Delsarte–Yudin and Cohn–Woo three-point bounds for 46 particles on the sphere S³ with the Coulomb repulsion 1/r

N = 46 classical particles lie on the unit sphere in ℝ⁴, and r is the chord between two. The energy E sums 1/r over all 1035 pairs, and E₀ is its minimum.

Bounds are rounded outwards (lower ones down, upper ones up). The percentages that pairs and triples leave or close come from the printed bounds.

With t = x·y = 1 − r²/2, a pair has f(t) = 1/(2 − 2t)^(1/2). The zonal polynomials of S³ are P₁ = t, P₂ = (4t² − 1)/3, P₃ = 2t³ − t, P₄ = (16t⁴ − 12t² + 1)/5, P₅ = (16t⁵ − 16t³ + 3t)/3, P₆ = (64t⁶ − 80t⁴ + 24t² − 1)/7, P₇ = 16t⁷ − 24t⁵ + 10t³ − t, … By the addition theorem, each structure factor S_k = 1 + (1/23) Σ_pairs P_k(t) is a sum of squares. For h = Σ c_k P_k,
E = 1058 c₀ − 23 h(1) + Σ_pairs (f − h) + 23 Σ_(k≥1) c_k S_k,
so E₀ ≥ 1058 c₀ − 23 h(1) if h ≤ f and c₁, c₂, … ≥ 0.

Where should h touch f? The uniform moments are ⟨t^j⟩ = 0, 1/4, 0, 1/8, 0, 5/64, 0, 7/128, … If S₁ to S_m vanished, a particle's 45 partners would have Σ t^j = 46⟨t^j⟩ − 1 = −1, 21/2, −1, 19/4, −1, 83/32, −1, 97/64, … up to j = m. Rule m, the Gauss or Radau quadrature for these sums, puts w partners at each root t of a polynomial. As f's derivatives are nonnegative, its Hermite interpolant there is an h ≤ f. Each has c_k ≥ 0, and proves E₀ ≥ 23 Σ w f. The last column is the rule's own 1 + Σ w P_(m+1)(t), which no real configuration can make negative. All entries are calculated from the unrounded t and w.
m | polynomial | t (w) | f(t) | lower bound | S_(m+1)
1 | 45t + 1 | −0.022 (45) | 0.6994 | 723.8 | −14
2 | (t + 1)(88t − 19) | −1 (8.81), 0.216 (36.19) | 0.5000, 0.7985 | 765.9 | −15
3 | 82t² + 6t − 19 | −0.519 (21.83), 0.446 (23.17) | 0.5737, 0.9502 | 794.3 | −7.2
4 | (t + 1)(114t² − 26t − 19) | −1 (3.04), −0.310 (24.22), 0.538 (17.74) | 0.5000, 0.6178, 1.040 | 803.58 | −7.0
5 | 32t³ + 6t² − 14t − 1 | −0.729 (10.32), −0.070 (21.55), 0.612 (13.13) | 0.5378, 0.6836, 1.134 | 809.10 | −3.3
6 | (t + 1)(208t³ − 18t² − 78t + 3) | −1 (1.27), −0.590 (13.1), 0.038 (19.25), 0.638 (11.38) | 0.5000, 0.5607, 0.7210, 1.176 | 810.596 | −1.7
7 | 128t⁴ + 80t³ − 66t² − 30t + 3 | −0.873 (3.7), −0.484 (12.92), 0.086 (17.57), 0.647 (10.81) | 0.5167, 0.5804, 0.7395, 1.189 | 810.919 | 2.9
At m = 8, the rule has a root outside (−1, 1). Rule 7 has S₉ = 5.4, S₁₀ = −1.5, S₁₁ = −1.4, S₁₂ = 1.8, S₁₃ = 0.60. Imposing S_k ≥ 0 up to k = 24 gives 811.007.

For an explicit h of degree 7, round the nodes to −0.85, −0.85, −0.5, −0.5, 0.1, 0.1, 0.65, 0.65 (doubled where h is tangent). Calculated unrounded and shown to 6 decimals, f's divided differences are
order 0: 0.519875, 0.519875, 0.57735, 0.57735, 0.745356, 0.745356, 1.195229, 1.195229
order 1: 0.140507, 0.164214, 0.19245, 0.28001, 0.414087, 0.81795, 1.707469
order 2: 0.067736, 0.080674, 0.145932, 0.223462, 0.734297, 1.617308
order 3: 0.036965, 0.068694, 0.129216, 0.444205, 1.605473
order 4: 0.033399, 0.063708, 0.273903, 1.009799
order 5: 0.031904, 0.140131, 0.639909
order 6: 0.072151, 0.333186
order 7: 0.174023
h = 0.519875 + 0.140507(t + 0.85) + 0.067736(t + 0.85)² + 0.036965(t + 0.85)²(t + 0.5) + 0.033399(t + 0.85)²(t + 0.5)² + 0.031904(t + 0.85)²(t + 0.5)²(t − 0.1) + 0.072151(t + 0.85)²(t + 0.5)²(t − 0.1)² + 0.174023(t + 0.85)²(t + 0.5)²(t − 0.1)²(t − 0.65)
= 0.706981 + 0.355536t + 0.263018t² + 0.173719t³ + 0.139959t⁴ + 0.302338t⁵ + 0.394094t⁶ + 0.174023t⁷
= 0.821019 + 0.574944 P₁ + 0.442248 P₂ + 0.314164 P₃ + 0.19768 P₄ + 0.105632 P₅ + 0.043104 P₆ + 0.010876 P₇.
Here f − h = (t + 0.85)²(t + 0.5)²(t − 0.1)²(t − 0.65)² f⁽⁸⁾(ξ)/40320 ≥ 0, h(1) = 2.50967 and E₀ ≥ 810.91.

Could real particles follow rule 7? Call its shells A, B, C, D. The polynomials ℓ_a = Σ ℓ_ak P_k that are 1 on shell a and 0 on the others are 0.0621 − 0.3548 P₁ + 0.3286 P₂ − 0.8837 P₃, 0.3335 − 0.3343 P₁ + 0.421 P₂ + 1.9962 P₃, 0.3122 − 0.1478 P₁ − 1.7392 P₂ − 1.6314 P₃, 0.2923 + 0.8369 P₁ + 0.9897 P₂ + 0.5189 P₃. Sums of their products would be uniform averages, so a pair in shell c, at t, would carry 46 Σ ℓ_ak ℓ_bk P_k(t)/n_k − ℓ_a(1)δ_bc − ℓ_b(1)δ_ac triangles with the other sides a and b, where n_k = 1, 4, 9, 16 counts harmonics. The table uses the unrounded t and ℓ, and takes each triangle on one of its sides.
ab on c | Gram determinant | count
AA on A | −2.616 | −0.04
AB on A | −1.497 | 0.147
AC on A | −0.4 | −0.317
AD on A | 0.043 | 2.914
BB on A | −0.641 | −0.625
BC on A | 0.069 | 6.019
BD on A | 0.132 | 7.384
CC on A | 0.211 | 11.317
CD on A | −0.284 | 0.547
DD on A | −1.328 | −0.039
BB on B | 0.069 | 2.588
BC on B | 0.564 | 5.39
BD on B | 0.416 | 4.126
CC on B | 0.744 | 6.011
CD on B | 0.286 | 4.441
DD on B | −0.476 | 0.124
CC on C | 0.979 | 5.268
CD on C | 0.577 | 4.489
DD on C | 0.228 | 2.935
DD on D | 0.287 | 4.901
The count is negative for AA on A, AC on A, BB on A and DD on A. The count is positive, although a negative determinant forbids the triangle, for AB on A, CD on A and DD on B.

For three distinct particles x, y, z let u = x·y, v = x·z, p = y·z − uv and q = (1 − u²)(1 − v²). The zonal polynomials of the azimuths about x become Q₀ = 1, Q₁ = p, Q₂ = (3p² − q)/2, Q₃ = (5p³ − 3pq)/2, Q₄ = (35p⁴ − 30p²q + 3q²)/8, Q₅ = (63p⁵ − 70p³q + 15pq²)/8, … Averaged over triples, M_k[i, j] = 44⟨u^i v^j Q_k⟩ + ⟨u^(i+j) (1 − u²)^k⟩ is positive semidefinite, by the same addition theorem, and the Gram determinant requires q ≥ p². A semidefinite program adds this up to total degree D, and interval arithmetic verifies its bound.
D | moments | nearest shells t (w) with w > 0.06, uncertified | lower bound | seconds
14 | 146 | …, −0.51 (6.3), −0.14 (7.6), 0.14 (12.9), 0.63 (0.4), 0.65 (10.1) | 811.008 | 4.3
16 | 203 | …, −0.12 (7), 0.13 (12.2), 0.32 (0.9), 0.64 (8.4), 0.68 (2) | 811.045 | 14

The best of 1000 numerical descents has, numerically, 7 kinds of site, with t from −1 to 0.736. Its verified energy gives 811.045 ≤ E₀ ≤ 811.387. Random positions average 878.54, so the correlation energy (the amount that the upper bound saves) is 67.15. Pairs alone leave 0.57% of the correlation energy. Triples close 0.3% of that at D = 14 and 10.0% at D = 16, leaving 0.51%.

At D = 16 the gain over pairs (uncertified) falls to 95% without M₀, 26% without M₁, 42% without M₂, 56% without M₃ and 91% without M₅. It stays above 95% without any one of q ≥ p² and M₄. These tests don't cover the other constraints. S₁ to S₁₀ are 0, 0, 0, 0.00012, 0, 0.00090, 0.0047, 3.8, 2.9, 0 in the relaxed optimum (where 0 means under 10⁻⁴) and 0, 8.2×10⁻⁷, 0.00056, 0.0057, 0.0044, 0.032, 0.16, 4.4, 0.91, 1.1 in the trial. On the trial, the certificate's slack comes from penalized triangles (64%), the S_k (9%), M₂ (6%), M₄ (6%), M₃ (6%) and smaller terms (9%). No pair's slack can exceed the gap, so interval bounds on it show that a ground state has every r ≥ 0.32.